Slowest relaxation of a stirred mixture of 3 species

N particles react by
2A ⇌ A + B, k = 2 forward, 2 back
2A ⇌ 2C, k = 8 forward, 2 back
A + B ⇌ B + C, k = 2 forward, 1 back
A + C ⇌ B + C, k = 2 forward, 2 back
at rates k·nn′/N, or k·n(n − 1)/N for like reactants. Bound the master equation's least nonzero decay rate Δ, over all compositions, as N → ∞.

All bounds are rounded outwards (lower ones down, upper ones up). The percentage width comes from the printed bounds.

Write dp/dt = −Hp/N. Detailed balance holds at A:B:C = 1:1:2, so H is similar to a sum of positive terms hᵢⱼ, one for each pair of particles. Two particles: H = [[20,−2,0,0,−4], [−4,4,0,−1,0], [0,0,2,−2,0], [0,−2,−2,3,0], [−16,0,0,0,4]] on AA,AB,AC,BC,CC; and H = 0 on any other pair. So a pair term has norm at most 23.664.

Upper bounds. The fractions obey a′ = −18a² − 2ac + 3bc + 4c², b′ = 2a² − 2ab + 2ac − 2bc, c′ = 16a² + 2ab − bc − 4c². Near an equilibrium, linear observables are eigenfunctions up to an error of order 1/√N, so each nonzero eigenvalue x of the linearized dynamics is at least Δ. Among the species present, its matrix is minus the Jacobian. For absent species it is instead minus the rate matrix of one such particle in that background, which counts as lost when a reaction leaves two of them. For example, by composition A:B:C,
0:1:0 has [[4,0,−1], [0,0,0], [−2,0,3]], x(x − 2)(x − 5) = 0, so Δ ≤ 2.
1:1:2 has [[40,−6,−17], [−6,6,0], [−34,0,17]]/4, x(4x² − 63x + 102) = 0, so Δ ≤ (63 − √2337)/8 ≤ 1.8322.

Lower bounds. H² sums products of pair terms that coincide (≥ 0), share one particle (T) or are disjoint (R ≥ 0). If T + tR ≥ κH for n particles and some fixed t, averaging over the n-subsets of N particles gives T + tR(n − 3)/(N − 3) ≥ κH(N − 2)/(n − 2). For large N the left side is at most H², so Δ ≥ κ/(n − 2). For n = 3, κ is the least generalized eigenvalue away from the zero mode. On the class of connected states on which H acts:
AAA,AAB,AAC,ABB,ABC,ACC,BBC,BCC,CCC: H = [[60,−4,0,0,0,−4,0,0,0], [−12,28,0,−4,−1,0,0,−4,0], [0,0,24,0,−4,0,0,0,−12], [0,−4,0,8,0,0,−2,0,0], [0,−4,−8,0,9,0,−4,−2,0], [−48,0,0,0,0,8,0,−4,0], [0,0,0,−4,−2,0,6,0,0], [0,−16,0,0,−2,−4,0,10,0], [0,0,−16,0,0,0,0,0,12]], T = [[2424,−256,0,16,2,−176,0,32,0], [−768,392,4,−48,−22,48,8,−54,0], [0,8,312,0,−74,0,16,4,−144], [48,−48,0,36,6,0,−14,0,0], [24,−88,−148,24,80,4,−40,−8,48], [−2112,192,0,0,4,176,0,−52,0], [0,16,16,−28,−20,0,22,4,0], [384,−216,8,0,−8,−52,8,74,0], [0,0,−192,0,32,0,0,0,96]], κ = −0.1133
That proves nothing.

Lower bounds on Δ as n grows. Knabe's version uses only the n-particle gap ε and the pair term's norm, and the other columns are κ/(n − 2):
n | largest matrix | gap ε of H ≥ | Knabe (ε − 23.664)/(n − 2) | t = 0 | t = 1 | t = 100 | seconds
3 | 9 | 1.826 | none | fails (≈ −0.11) | fails (≈ −0.11) | fails (≈ −0.11) | 0.01
4 | 14 | 3.728 | none | 0.339 | 0.508 | 1.07 | 0.02
5 | 20 | 5.691 | none | 0.450 | 0.715 | 1.43 | 0.02
7 | 35 | 8.596 | none | 0.528 | 1.00 | 1.755 | 0.02
10 | 65 | 14.2 | none | 0.570 | 1.32 | 1.8254 | 0.03
15 | 135 | 24.13 | 0.0358 | 0.595 | 1.59 | 1.8292 | 0.09
25 | 350 | 42.65 | 0.825 | 0.612 | 1.70 | 1.8305 | 0.7

So 1.8305 ≤ Δ ≤ 1.8322, a width of 0.093% of the upper bound. A worst state (uncertified) at n = 25, t = 100 has mean composition 24:27:49%, against 25:25:50% for the best equilibrium above.